Freezing one spin at a time: a lower bound for a C₁₃H₁₃ anion with one hexagon in the Hubbard model

The neutral parent is C₁₃H₁₃, with the SMILES [CH2]C1=CC(=CC=C)C(=C)C(=C)C1=C. Its 13 carbons, numbered in that order, have one π orbital each, and the 13 bonds are 1–2–…–7, 8–9, 10–11, 12–13, 2–12, 4–8, 8–10 and 10–12. The Hamiltonian is H = −t Σ hᵢⱼ + U Σ nᵢ↑nᵢ↓, where hᵢⱼ = Σσ (c†ᵢσ cⱼσ + h.c.) hops along a bond. Here t = 1 and U = 6, so energies are in units of t.

We bound E₀, the lowest energy of this finite lattice model with 14 π electrons, from below using only 13×13 matrices.

Bounds are rounded outwards (lower ones down, upper ones up), unless marked “about”. Gaps and percentages come from the printed numbers.

The Hückel levels are ±2.381, ±1.745, ±1.520, ±1.201, ±0.537, ±0.491 and 0, so 14 free electrons close a shell below a gap of 0.491. Minimizing the one-body part and the interaction separately gives about −9.75. From above, the best determinant found, with Sᶻ = 1, gives 0.857 and a matrix-product state of bond dimension 200 gives E₀ ≤ −0.827, a correlation energy of 1.684.

Every multiplet has a state with seven electrons of each spin. Write H = H↑ + H↓, where H↑ has the up spins' one-body terms and half of the interaction. The down electrons don't move in H↑ (a Falicov–Kimball model), so its minimum is found by freezing them on seven atoms, raising those by 3, and filling the lowest seven levels. H↓ has the same minimum. There are 1,716 patterns, and all were bounded in interval arithmetic in 0.2 s. These are the lowest eight and the highest two. A bond is cut if just one of its ends holds a frozen electron.

frozen on | equivalent patterns | bonds cut | moving electrons there | energy ≥
{2, 4, 6, 8, 9, 10, 13} | 1 | 10 | 1.56 | −1.2056
{2, 4, 6, 9, 10, 12, 13} | 1 | 10 | 1.56 | −1.2012
{2, 4, 5, 6, 9, 10, 13} | 1 | 11 | 1.58 | −1.0659
{2, 3, 4, 6, 9, 10, 13} | 1 | 11 | 1.59 | −1.0537
{1, 2, 3, 6, 8, 11, 12} | 1 | 9 | 1.55 | −1.0533
{2, 4, 6, 9, 10, 11, 12} | 1 | 10 | 1.56 | −1.0356
{2, 4, 6, 8, 10, 11, 13} | 1 | 10 | 1.56 | −1.0353
{1, 3, 6, 8, 10, 11, 12} | 1 | 9 | 1.55 | −1.0330
{1, 2, 5, 6, 7, 12, 13} | 1 | 3 | 1.74 | 0.3653
{5, 6, 7, 8, 9, 10, 11} | 1 | 3 | 1.66 | 0.3859

With {2, 4, 6, 8, 9, 10, 13} frozen, the filled levels are −1.138, −0.778, −0.475, −0.235, −0.091, 0 and 1.510, and the next is 3.087. Before rounding, the filled levels add up to the table's first energy, so E₀ ≥ 2×(−1.2056) = −2.4112. That closes 82% of the distance from −9.75 to the upper bound and leaves 94% of the correlation energy.

Nothing yet makes the frozen and the moving electrons share one density, as the two spins do at Sᶻ = 0 in any multiplet. Adding Σ wᵢ(nᵢ↑ − nᵢ↓) to H↑ and subtracting it from H↓ leaves H unchanged, and keeps the halves mirror images. A moving electron now pays wᵢ and a frozen one −wᵢ. The table gives densities per spin and atom for the pattern above, each rounded on its own, and tuned values of w, with w₁ = 0.

atom | frozen | moving | trial state | w
1 | 0 | 0.94 | 0.53 | 0
2 | 1 | 0.16 | 0.56 | −0.18
3 | 0 | 0.89 | 0.59 | −0.09
4 | 1 | 0.22 | 0.59 | −0.17
5 | 0 | 0.89 | 0.57 | −0.09
6 | 1 | 0.13 | 0.53 | −0.13
7 | 0 | 0.93 | 0.52 | −0.02
8 | 1 | 0.52 | 0.53 | −0.18
9 | 1 | 0.23 | 0.52 | −0.01
10 | 1 | 0.22 | 0.51 | −0.17
11 | 0 | 0.94 | 0.51 | −0.01
12 | 0 | 0.85 | 0.52 | −0.18
13 | 1 | 0.07 | 0.51 | −0.02

lowest patterns now | bonds cut | filled levels' sum ≥ | Σw over the pattern | energy ≥
{1, 2, 3, 5, 7, 8, 12} | 9 | −1.6550 | −0.74 | −0.9150
{2, 4, 7, 9, 10, 12, 13} | 9 | −1.6632 | −0.75 | −0.9132
{1, 3, 4, 5, 7, 8, 12} | 9 | −1.6422 | −0.73 | −0.9122
{1, 2, 3, 6, 8, 11, 12} | 9 | −1.6814 | −0.77 | −0.9114
{2, 4, 7, 8, 9, 10, 13} | 9 | −1.6612 | −0.75 | −0.9112
{2, 5, 6, 7, 8, 11, 13} | 9 | −1.5407 | −0.63 | −0.9107

So E₀ ≥ 2×(−0.9150) = −1.8300, and the gap shrinks by 37%, to 60% of the correlation energy. For other U and electron numbers N the same steps give:

U | N | a lowest pattern at w = 0 | bonds cut | E₀ ≥ | with tuned w | E₀ ≤ (determinant)
−4 | 14 | {1, 3, 5, 7, 8, 11, 12} | 13 | −36.452 | −36.182 | −33.976
0.5 | 14 | {2, 4, 6, 8, 9, 10, 13} | 10 | −14.086 | −13.953 | −13.847
2 | 14 | {2, 4, 6, 8, 9, 10, 13} | 10 | −9.966 | −9.578 | −8.275
4 | 14 | {2, 4, 6, 8, 9, 10, 13} | 10 | −5.788 | −5.239 | −2.834
8 | 14 | {2, 4, 6, 8, 9, 10, 13} | 10 | 0.515 | 1.068 | 3.763
16 | 14 | {2, 4, 6, 8, 9, 10, 13} | 10 | 10.306 | 10.661 | 13.067
6 | 12 | {1, 3, 5, 7, 11, 12} | 10 | −8.412 | −7.830 | −5.143
6 | 16 | {2, 4, 5, 6, 8, 9, 10, 12} | 6 | 7.064 | 8.229 | 11.116